Three to six bosons of nucleon mass with a two-Yukawa force: energy bounds

N bosons of nucleon mass move in the three-dimensional continuum at zero total momentum, with H = Σpᵢ²/2m + Σv(rᵢⱼ) and
v(r) = 1000 exp(−3r)/r − 271 exp(−1.1r)/r.
Energies are in MeV and lengths in fm, with ħ²/m = 41.47. N = 3 and 4 model the triton and ⁴He, whose spin and isospin allow a symmetric function of space; N = 5 and 6 are not nuclei. Bound the ground-state energy E for N = 3 to 6, and decide which clusters are stable.

Bounds and ranges are rounded outwards (lower ends down, upper ends up), with pair levels rounded down, and ⟨h⟩ and its terms up. Percentages come from the printed numbers, and those after ≤ are rounded up.

Pair bounds. E is at least the number of pairs times the lowest level of h = −a∇² + v. Dropping each pair's overall motion gives a = 41.47/(N − 1); the Hall–Post identity Σ(pᵢ − pⱼ)² = NΣpᵢ² − (Σpᵢ)² drops nothing and gives a = 82.94/N. From above, exp(−Σrᵢⱼ²/2Ns) gives each pair ⟨h⟩ = 3a/4s + ⟨v⟩. Percentages are gaps to the best upper bound, relative to its size.

N = 3. With a = 20.735, E ≥ 3 × (−4.57) = −13.71 (178%); with a ≈ 27.65, E ≥ 3 × (−2.26) = −6.78 (38%, 0.03 s). No s was found that makes ⟨h⟩ negative.

N = 4. With a ≈ 13.82, E ≥ 6 × (−8.39) = −50.34 (157%); with a = 20.735, E ≥ 6 × (−4.57) = −27.42 (40%, 0.02 s). At s = 4.6, E ≤ 6 × (3.381 − 4.156) = −4.650; a function of Σrᵢⱼ² reaches −5.326.

N = 5. With a ≈ 10.37, E ≥ 10 × (−11.24) = −112.40 (146%); with a = 16.588, E ≥ 10 × (−6.62) = −66.20 (45%, 0.02 s). At s = 3.8, E ≤ 10 × (3.274 − 4.797) = −15.230; a function of Σrᵢⱼ² reaches −15.733.

N = 6. With a = 8.294, E ≥ 15 × (−13.43) = −201.45 (144%); with a ≈ 13.82, E ≥ 15 × (−8.39) = −125.85 (52%, 0.02 s). At s = 3.4, E ≤ 15 × (3.050 − 5.150) = −31.500; a function of Σrᵢⱼ² reaches −32.010.

Upper bounds from sums of K Gaussians exp(−Σcᵢⱼrᵢⱼ²), symmetrized as needed:
system | K | E ≤ | gap to the best lower bound | time
N = 3 | 4 | −4.617 | 44% | 0.2 s
N = 3 | 12 | −4.924 | 38% | 0.6 s
N = 3 | 32 | −4.927 | 38% | 5.0 s
N = 4 | 1 | −4.65 | 116% | 0.02 s
N = 4 | 4 | −18.59 | 45% | 0.5 s
N = 4 | 10 | −19.44 | 41% | 3.0 s
N = 4 | 24 | −19.55 | 40% | 19 s
N = 5 | 1 | −15.23 | 112% | 0.06 s
N = 5 | 2 | −41.79 | 54% | 1.5 s
N = 5 | 6 | −44.90 | 47% | 14 s
N = 5 | 14 | −45.60 | 45% | 59 s
N = 6 | 1 | −31.52 | 114% | 0.5 s
N = 6 | 2 | −75.22 | 61% | 15 s
N = 6 | 4 | −80.19 | 55% | 56 s
N = 6 | 7 | −82.59 | 52% | 199 s
Bases with ⟨H⟩ ≥ 0 are left out. Temple's inequality is not used, as it needs ⟨H²⟩, which for this potential and these states was not available in closed form.

Uncertified moments, in h's lowest level / in the last trial state:
N | ⟨T⟩ | rms r | R: probability of r < R
3 | 21.21 / 19.36 | 3.686 / 3.665 | 1.3: 0.091 / 0.077; 2.7: 0.495 / 0.451; 6.8: 0.950 / 0.959
4 | 52.72 / 45.21 | 2.712 / 2.834 | 1.2: 0.109 / 0.088; 2.2: 0.513 / 0.429; 4.7: 0.948 / 0.946
5 | 95.22 / 76.93 | 2.313 / 2.536 | 1.1: 0.102 / 0.080; 1.9: 0.488 / 0.374; 3.9: 0.949 / 0.927
6 | 147.5 / 109.9 | 2.091 / 2.403 | 1: 0.082 / 0.065; 1.8: 0.509 / 0.361; 3.4: 0.946 / 0.891
Dividing ⟨h⟩'s excess by h's even-parity gap bounds the chance that a pair is outside that level: (−1.642 + 2.26)/2.26 ≤ 28% for N = 3, (−3.258 + 4.57)/4.57 ≤ 29% for N = 4, (−4.560 + 6.62)/6.62 ≤ 32% for N = 5 and (−5.506 + 8.39)/8.39 ≤ 35% for N = 6.

Results. Two particles have energy in [−0.20650, −0.20649] MeV. For N = 3, −6.78 ≤ E ≤ −4.927: it is 4.7 to 6.6 MeV below its lowest break-up threshold. For N = 4, −27.42 ≤ E ≤ −19.55: it is 12.7 to 22.5 MeV below its lowest break-up threshold. For N = 5, −66.20 ≤ E ≤ −45.60: it is 18 to 47 MeV below its lowest break-up threshold. For N = 6, −125.85 ≤ E ≤ −82.59: it is 16 to 81 MeV below its lowest break-up threshold.